Periodic minorants for the fluxonium potential φ² − 6 cos φ − 0.6 cos 2φ

A Josephson junction shunted by an inductor, at zero flux, has H = 4n² + V in units of its charging energy, with V = φ² − 6 cos φ − 0.6 cos 2φ. Here n = −i d/dφ, and φ runs over the whole line. Bound the two lowest levels, E₀ and E₁.

Bounds, including those on π² and E₁ − E₀, are rounded outwards (lower ones down, upper ones up). Gaps come from the printed numbers.

Replacing the cosines by −6.6 leaves an oscillator of frequency 4, so E₀ ≥ −4.60 and E₁ ≥ −0.60. To do better, take a whole number M, put z = cos(φ/M), and keep the first J of the positive terms in φ² = M²[2(1 − z) + (1/3)(1 − z)² + (4/45)(1 − z)³ + …], for |φ| ≤ πM. Neumann cuts at ±πM only lower the levels, so in each parity the lesser of the inner level and the least V outside is a lower bound. With M = 2, V > 32.6 outside, as π² > 9.8, and J = 1 gives V ≥ −4.8z⁴ − 7.2z² − 8z + 13.4 inside. The inner problem's lowest even and odd states ψ have the sign of a factor G, so μₜ = ∫zᵗGψ dφ are moments of a positive measure (Handy and Bessis). Write (H − E)Gh(z) = GR, with primes for d/dz. Then ∫GRψ dφ = 0 is their recursion.
For E₀, with G = 1 and μ₀ = 1:
  R = (z² − 1)h″ + zh′ + (−4.8z⁴ − 7.2z² − 8z + 13.4 − E)h
  −4.8μₜ₊₄ − 7.2μₜ₊₂ − 8μₜ₊₁ + [0.2(5t² + 67) − E]μₜ − t(t − 1)μₜ₋₂ = 0
  μ₄ = (67 − 5E − 40μ₁ − 36μ₂)/24
  μ₅ = (72μ₁ − 5Eμ₁ − 40μ₂ − 36μ₃)/24
  μ₆ = (−221 + 15E + 120μ₁ + 282μ₂ − 10Eμ₂ − 80μ₃)/48
At E = −2.5,
  h = z⁶ − z⁵ + 0.6z⁴ + 0.5z² − 0.16z + 0.093
  h′ = 6z⁵ − 5z⁴ + 2.4z³ + z − 0.16
  h″ = 30z⁴ − 20z³ + 7.2z² + 1
  R = −4.8z¹⁰ + 4.8z⁹ − 10.08z⁸ − 0.8z⁷ + 53.18z⁶ − 44.932z⁵ − 14.9064z⁴ + 17.152z³ + 3.3604z² − 3.448z + 0.4787
R is positive for −1 < z < 1. As h > 0 too, the local energy E + R/h exceeds E, and E₀ > −2.5 (Barta).
For E₁, with G = sin(φ/4) and μ₀ = 1:
  R = (z² − 1)h″ + (2z + 1)h′ + (−4.8z⁴ − 7.2z² − 8z + 13.65 − E)h
  −4.8μₜ₊₄ − 7.2μₜ₊₂ − 8μₜ₊₁ + [0.05(20t² + 20t + 273) − E]μₜ + tμₜ₋₁ − t(t − 1)μₜ₋₂ = 0
  μ₄ = (273 − 20E − 160μ₁ − 144μ₂)/96
  μ₅ = (20 + 313μ₁ − 20Eμ₁ − 160μ₂ − 144μ₃)/96
  μ₆ = (−899 + 60E + 560μ₁ + 1218μ₂ − 40Eμ₂ − 320μ₃)/192
At E = 4.7,
  h = z⁶ + 0.6z³ + 0.6z² + 0.1z + 0.16
  h′ = 6z⁵ + 1.8z² + 1.2z + 0.1
  h″ = 30z⁴ + 3.6z + 1.2
  R = −4.8z¹⁰ − 7.2z⁸ − 10.88z⁷ + 48.07z⁶ + 1.2z⁵ − 39.888z⁴ + 7.05z³ + 8.818z² − 2.585z + 0.332
R is positive for −1 < z < 1, with minimum 0.092 at z ≈ 0.717. Also h > 0, so E₁ > 4.7.

The table has the best bounds found for other M and J too, each with an exactly checked h. Diagonalization guides the choice of M, E and the highest moment, and the times leave out the lower orders run first. The gap is from E₀'s lower bound to its best upper bound, which is given below, relative to E₁ − E₀ ≈ 7.64.

M | J | highest moment in either parity | E₀ ≥ | E₁ ≥ | gap | seconds
2 | 1 | 16 | −2.421 | 5.11 | 0.0024 | 0.3
2 | 2 | 16 | −2.4046 | 5.221 | 2.2×10⁻⁴ | 0.3
3 | 1 | 24 | −2.4110 | 5.184 | 0.0011 | 0.6
3 | 3 | 32 | −2.402927 | 5.23784 | 3.4×10⁻⁶ | 1
4 | 4 | 40 | −2.4029023 | 5.2382242 | 1.5×10⁻⁷ | 2
5 | 8 | 40 | −2.40290130 | 5.2382290 | 1.7×10⁻⁸ | 4

For M = 3 and J = 3 the potential is −19.2z⁶ + 28.8z⁴ − 24.8z³ − 5.4z² − 8.4z + 22.4. Moments up to z⁸, z¹², z¹⁶, z²⁰, z²⁴ and z³² give E₀ ≥ −4.2, −2.57, −2.4103, −2.40315, −2.402931 and −2.402927.

From above, a Gaussian of variance v, and φ times it, have the energies
  1/v + v − 6 exp(−0.5v) − 0.6 exp(−2v)
  3/v + 3v − 6(1 − v) exp(−0.5v) − 0.6(1 − 4v) exp(−2v)

oscillator states of each parity | v | E₀ ≤ | E₁ ≤
1 | 0.5 | −2.3935 | 5.39
4 | 0.5 | −2.402856 | 5.23907
12 | 0.5 | −2.40290117 | 5.2382307
45 | 0.4 | −2.40290117 | 5.2382307

So the best bounds put the transition energy E₁ − E₀ in [7.64113017, 7.64113200].